Zero-energy scattering off a soft barrier

(a) In three dimensions H = −∇² + V (ħ²/2m = 1), with V = 12/r + 12 for r < 1 and V = 0 beyond. The regular zero-energy solution with ℓ = 0 has the radial part 1 − a/r outside. Enclose a.
(b) As in (a), with V = 12/r + 24 in place of 12/r + 12.
(c) As in (a), with V = 12/r + 36 in place of 12/r + 12.

Bounds are rounded outwards (lower ones down, upper ones up). Gaps and percentages come from the rounded numbers as printed.

(a) Write that part as f. Then f + Kf = 1, where K takes each rⁿ in Vf to (n + 3 − rⁿ⁺²)/((n + 2)(n + 3)). K is positive for the product (f, g) = ∫Vfg r²dr, and a = (1, (1 + K)⁻¹1). The Born terms are mₖ = (1, Kᵏ1).

m₀ = (1, 1) = 6 + 4 = 10. As K ≥ 0, a ≤ 10.

K1 = 18 − 6r − 2r², so m₁ = (1, K1) = 108 + 48 − 24 − 24/5 = 636/5. Schwinger's a ≥ 2(1, g) − (g, (1 + K)g) with constant g gives a ≥ m₀²/(m₀ + m₁) = 10²/(686/5) = 250/343 > 0.7288.

m₂ = (K1, K1) = 1944 + 432 − 756 − 144/5 + 56 + 48/7 = 57892/35. The same step on m₀ − a = (1, K(1 + K)⁻¹1) gives a ≤ m₀ − m₁²/(m₁ + m₂) = 10 − (636/5)²/(62344/35) = 35716/38965 < 0.9167.

K²1 = 250 − 108r − 24r² + 8r³ + 6r⁴/5, so m₃ = (K1, K²1) = 27000 + 4224 − 11184 + 528 + 5256/5 − 96/35 − 192/5 − 16/5 = 151024/7. With g spanned by 1 and K1, the matrix of 1 + K is M = [[686/5, 62344/35], [62344/35, 813012/35]], and b = (m₀, m₁) gives a ≥ b·M⁻¹b = 250/343 + (−31564/12005)²/(8654644/84035) > 0.7959.

So 0.7959 ≤ a ≤ 0.9167, a gap of 15% of a itself. Numerically (uncertified) a ≈ 0.80181. On the same scale the lower bounds 0.7288 and 0.7959 miss it by 9.1% and 0.74%, and the upper bounds 10.0000 and 0.9167 by 1147% and 14%. The partial sums of the Born series Σ(−1)ᵏmₖ are 10.0, −117, 1537 and −20038, and it diverges, since its terms have begun to grow.

(b) m₀ = (1, 1) = 6 + 8 = 14. As K ≥ 0, a ≤ 14.

K1 = 24 − 6r − 4r², so m₁ = (1, K1) = 144 + 168 − 48 − 96/5 = 1224/5. Schwinger's a ≥ 2(1, g) − (g, (1 + K)g) with constant g gives a ≥ m₀²/(m₀ + m₁) = 14²/(1294/5) = 490/647 > 0.757.

m₂ = (K1, K1) = 3456 + 3456 − 2196 − 3168/5 + 224 + 384/7 = 152644/35. The same step on m₀ − a = (1, K(1 + K)⁻¹1) gives a ≤ m₀ − m₁²/(m₁ + m₂) = 14 − (1224/5)²/(161212/35) < 0.990.

K²1 = 452 − 144r − 84r² + 16r³ + 24r⁴/5, so m₃ = (K1, K²1) = 65088 + 62112 − 45888 − 53472/5 + 32832/5 + 37056/35 − 1536/5 − 256/5 = 2725952/35. With g spanned by 1 and K1, the matrix of 1 + K is M = [[1294/5, 161212/35], [161212/35, 411228/5]], and b = (m₀, m₁) gives a ≥ b·M⁻¹b = 490/647 + (−14132/3235)²/(42506812/158515) > 0.828.

So 0.828 ≤ a ≤ 0.990, a gap of 19% of a itself. Numerically (uncertified) a ≈ 0.8360. On the same scale the lower bounds 0.757 and 0.828 miss it by 9.4% and 0.96%, and the upper bounds 14.000 and 0.990 by 1575% and 18%. The partial sums of the Born series Σ(−1)ᵏmₖ are 14.0, −231, 4130 and −73754, and it diverges, since its terms have begun to grow.

(c) m₀ = (1, 1) = 6 + 12 = 18. As K ≥ 0, a ≤ 18.

K1 = 30 − 6r − 6r², so m₁ = (1, K1) = 180 + 336 − 72 − 216/5 = 2004/5. Schwinger's a ≥ 2(1, g) − (g, (1 + K)g) with constant g gives a ≥ m₀²/(m₀ + m₁) = 18²/(2094/5) = 270/349 > 0.773.

m₂ = (K1, K1) = 5400 + 9360 − 4212 − 2160 + 504 + 1296/7 = 63540/7. The same step on m₀ − a = (1, K(1 + K)⁻¹1) gives a ≤ m₀ − m₁²/(m₁ + m₂) = 18 − (2004/5)²/(331728/35) = 36321/34555 < 1.052.

K²1 = 714 − 180r − 168r² + 24r³ + 54r⁴/5, so m₃ = (K1, K²1) = 128520 + 218304 − 111888 − 263088/5 + 19224 + 201312/35 − 5184/5 − 1296/5 = 7209936/35. With g spanned by 1 and K1, the matrix of 1 + K is M = [[2094/5, 331728/35], [331728/35, 7527636/35]], and b = (m₀, m₁) gives a ≥ b·M⁻¹b = 270/349 + (−80148/12215)²/(49437084/85505) > 0.848.

So 0.848 ≤ a ≤ 1.052, a gap of 24% of a itself. Numerically (uncertified) a ≈ 0.8571. On the same scale the lower bounds 0.773 and 0.848 miss it by 9.8% and 1.1%, and the upper bounds 18.000 and 1.052 by 2000% and 23%. The partial sums of the Born series Σ(−1)ᵏmₖ are 18.0, −383, 8694 and −197304, and it diverges, since its terms have begun to grow.